Choosing moments to bound the energy of a C₁₀H₁₀ non-Kekulé diradical with one triangle in the Hubbard model

The molecule is C₁₀H₁₀, with the SMILES [CH2]C([CH2])=CC=CC=C1C=C1. Its 10 carbons, numbered in that order, have one π orbital each, and the 10 bonds are 1–2–3, 4–5–…–10, 2–4 and 8–10. The Hamiltonian is H = −t Σ hᵢⱼ + U Σ nᵢ↑nᵢ↓, where hᵢⱼ = Σσ (c†ᵢσ cⱼσ + h.c.) hops along a bond. Here t = 1 and U = 1.5, so energies are in units of t.

E₀ is the lowest energy of this finite lattice model with 10 π electrons. Which of 12 families of constraints raise a lower bound on it most cheaply?

Bounds are rounded outwards (lower ones down, upper ones up), and in the table of candidates, shares between 1.5% and 2% are rounded down. Unless stated otherwise, gaps and percentages come from the printed numbers.

The Hückel levels are −2.237, −1.910, −1.377, −0.578, 0, 0.314, 1, 1.122, 1.698 and 1.969, so 10 free electrons close a shell below a gap of 0.314, at a total of −12.20. With the interaction, the best determinant found, with Sᶻ = 1, gives E₀ ≤ −8.427, and a Lanczos vector of spin 1 over 63,504 determinants gives E₀ ≤ −8.725. Their difference, 0.298, serves as the correlation energy.

A ground state makes the matrix ⟨A†B⟩ positive semidefinite for A, B in any list of operators, and has ⟨A†(Σnᵢ − 10)⟩ = 0, so the least ⟨H⟩ under these conditions is a lower bound. The first list has 1, cᵢσ, nᵢ, nᵢ↑nᵢ↓, cᵢ↑cᵢ↓, the spins Sᵢ and their adjoints. Averaging over spin rotations and the four permutations of the atoms that preserve H leaves 224 unknown moments, and the bound is −11.521. No state has the optimal moments found. They make atom 2 empty, single and double with probabilities p₀ = 0.000, p₁ = 1.000 and p₂ = 0.000, for which Cauchy–Schwarz limits √(⟨h₁₂⟩² + ⟨h₂₃⟩² + ⟨h₂₄⟩²) to √(8p₁)(√p₀ + √p₂) = 0.00, yet they have √(1.258² + 1.258² + 0.879²) = 1.98.

At atom 2 the equations of motion are
  [c₂↑, H] = −c₁↑ − c₃↑ − c₄↑ + 1.5n₂↓c₂↑,
  [n₂↓c₂↑, H] = 1.5n₂↓c₂↑ − (n₂↓c₁↑ − S⁻₂c₁↓ + c†₁↓c₂↑c₂↓) − (n₂↓c₃↑ − S⁻₂c₃↓ + c†₃↓c₂↑c₂↓) − (n₂↓c₄↑ − S⁻₂c₄↓ + c†₄↓c₂↑c₂↓).
They suggest some of these 12 candidates, each taken together with adjoints, spin-rotated images and i ↔ j:
- Hubbard operators: nᵢ↓cᵢ↑ on the 10 atoms
- spin-flip hops: c†ᵢ↑cⱼ↓ on the 10 bonds
- triplet pairs: cᵢ↑cⱼ↑ on the 10 bonds
- spin-dressed electrons: Sᶻᵢcⱼ↑ + S⁻ᵢcⱼ↓ on the 10 bonds
- charge-dressed electrons: nᵢcⱼ↑ on the 10 bonds
- pair-dressed holes: c†ⱼ↓cᵢ↑cᵢ↓ on the 10 bonds
- exchange operators: Sᵢ·Sⱼ on the 10 bonds
- distant spin dressings: Sᶻᵢcₖ↑ + S⁻ᵢcₖ↓ on the 9 pairs i, k two bonds apart
- distant hops: c†ᵢσ cₖσ′ on the 9 pairs i, k two bonds apart
- three-site density matrices: ρ ⪰ 0 on the 10 connected triples
- four-site density matrices: ρ ⪰ 0 on the 9 connected sets of four
- stationarity conditions: ⟨[H, A†B]⟩ = 0, true of any eigenstate, for A and B of the form cᵢ↑ or nᵢ↓cᵢ↑

Each round tries every candidate left. The table gives the share of the remaining gap that it closes, and in brackets the moments that it adds. Of those that close at least 2% and a third of the round's largest share, the best per added moment is kept. A row ends when its family is kept, and too large means over 3500 moments. We stop after six rounds. Figures for sets whose bounds aren't printed use unrounded values.

candidate | round 1 | round 2 | round 3 | round 4 | round 5 | round 6
Hubbard operators | 82% (88)
spin-flip hops | <0.1% (120) | 0% (105) | 1.6% (90) | 0.2% (79) | 1% (61) | 1% (61)
triplet pairs | 0% (24) | 0% (24) | 0% (24) | 0% (24) | 0% (15) | 0% (15)
spin-dressed electrons | 0% (217) | 65% (286)
charge-dressed electrons | 51% (216) | 20% (285) | 18% (433) | 18% (549) | 19% (477) | 17% (477)
pair-dressed holes | 47% (202) | 8% (282) | 12% (430) | 15% (547) | 31% (465) | 27% (465)
exchange operators | 0% (130) | 0% (130) | <0.1% (128) | <0.1% (114) | 0% (92) | 0% (92)
distant spin dressings | 0% (178) | 37% (238) | 39% (379)
distant hops | 1% (219) | 0% (206) | 6% (181) | <0.1% (163) | 0% (156) | 0% (156)
three-site density matrices | 72% (535) | 46% (492) | 35% (410) | 22% (384)
four-site density matrices | too large | too large | too large | too large | too large | too large
stationarity conditions | 0% (114) | 0.2% (80) | 2% (80) | 1% (80) | 13% (62)

round | added | moments | largest block | seconds for the kept set | E₀ ≥ | gap/correlation energy
1 | Hubbard operators | 312 | 16 | 0.2 | −9.236 | 171%
2 | spin-dressed electrons | 598 | 31 | 0.5 | −8.903 | 60%
3 | distant spin dressings | 977 | 44 | 1.5 | −8.834 | 37%
4 | three-site density matrices | 1361 | 44 | 3.4 | −8.810 | 29%
5 | stationarity conditions | 1423 | 44 | 4.0 | −8.799 | 25%
6 | pair-dressed holes | 1888 | 59 | 6.6 | −8.779 | 18%

The spin-dressed electrons work together with the Hubbard operators: they raise the bound by under 0.001 in round 1, but by 0.333 in round 2. Once the Hubbard operators are in, the gain from three-site density matrices falls from 2.004 to 0.235. Leaving one family out of the final set multiplies its gap by 2.2 (Hubbard operators), 2.5 (spin-dressed electrons), 1.36 (distant spin dressings), 1.60 (three-site density matrices), 1.09 (stationarity conditions) and 1.37 (pair-dressed holes).

Here are some uncertified moments of the optima found, beside the symmetry-averaged trial state's. Spin correlations are left out where the energy needn't fix them yet.

moment | round 1 | round 2 | round 6 | trial state
⟨n₁⟩ | 1.066 | 1.079 | 1.039 | 1.026
⟨n₂⟩ | 1.039 | 1.059 | 1.025 | 1.020
⟨n₄⟩ | 1.046 | 1.061 | 1.073 | 1.084
⟨n₅⟩ | 1.044 | 1.063 | 1.072 | 1.070
⟨n₆⟩ | 1.019 | 1.043 | 1.051 | 1.060
⟨n₁↑n₁↓⟩ | 0.118 | 0.151 | 0.133 | 0.129
⟨n₂↑n₂↓⟩ | 0.223 | 0.230 | 0.218 | 0.216
⟨n₄↑n₄↓⟩ | 0.162 | 0.196 | 0.210 | 0.225
⟨n₅↑n₅↓⟩ | 0.195 | 0.218 | 0.233 | 0.237
⟨n₆↑n₆↓⟩ | 0.156 | 0.198 | 0.211 | 0.223
⟨h₁₂⟩ | 1.219 | 1.181 | 1.170 | 1.174
⟨h₂₄⟩ | 0.885 | 0.912 | 0.937 | 0.926
⟨h₄₅⟩ | 1.351 | 1.325 | 1.279 | 1.283
⟨h₅₆⟩ | 1.151 | 1.184 | 1.230 | 1.229
⟨h₆₇⟩ | 1.236 | 1.201 | 1.152 | 1.147
⟨S₁·S₂⟩ | – | −0.226 | −0.208 | −0.209
⟨S₂·S₄⟩ | – | −0.132 | −0.124 | −0.117
⟨S₄·S₅⟩ | – | −0.251 | −0.226 | −0.222
⟨S₅·S₆⟩ | – | −0.200 | −0.206 | −0.199

The mean occupations per one-electron orbital, each rounded on its own, are:

level | round 1 | round 2 | round 6 | trial state
−2.237 | 1.991 | 1.978 | 1.976 | 1.976
−1.910 | 1.990 | 1.977 | 1.974 | 1.974
−1.377 | 1.973 | 1.969 | 1.968 | 1.966
−0.578 | 1.896 | 1.925 | 1.926 | 1.932
0.000 | 1.141 | 1.164 | 1.038 | 1.000
0.314 | 0.741 | 0.820 | 0.969 | 1.011
1.000 | 0.130 | 0.040 | 0.035 | 0.034
1.122 | 0.085 | 0.068 | 0.055 | 0.047
1.698 | 0.033 | 0.034 | 0.032 | 0.034
1.969 | 0.021 | 0.027 | 0.027 | 0.027

With the multipliers checked in interval arithmetic, the families kept give −8.779 ≤ E₀ ≤ −8.725. For other values of U, here is the bracket with the first list and Hubbard operators, and the share of it that one more family closes. Families that would need 1800 moments or more in the original model are left out.

U | 1 | 2 | 4 | 8 | 16
E₀ ≤ | −9.710 | −7.847 | −5.295 | −3.008 | −1.564
E₀ ≥ | −10.052 | −8.537 | −6.522 | −4.246 | −2.381
spin-flip hops | 0% | 0% | 0% | 0% | 0%
triplet pairs | 0% | 0% | 0% | 0% | 0%
spin-dressed electrons | 63% | 67% | 66% | 66% | 68%
charge-dressed electrons | 21% | 22% | 22% | 21% | 16%
pair-dressed holes | 10% | 8% | 13% | 10% | 6%
exchange operators | 0% | 0% | 0% | 0% | 0%
distant spin dressings | 44% | 30% | 21% | 15% | 7%
distant hops | 0.4% | 0% | 0% | 0% | 0%
three-site density matrices | 46% | 48% | 53% | 59% | 66%
stationarity conditions | 0.3% | 0.1% | <0.1% | 0% | 0%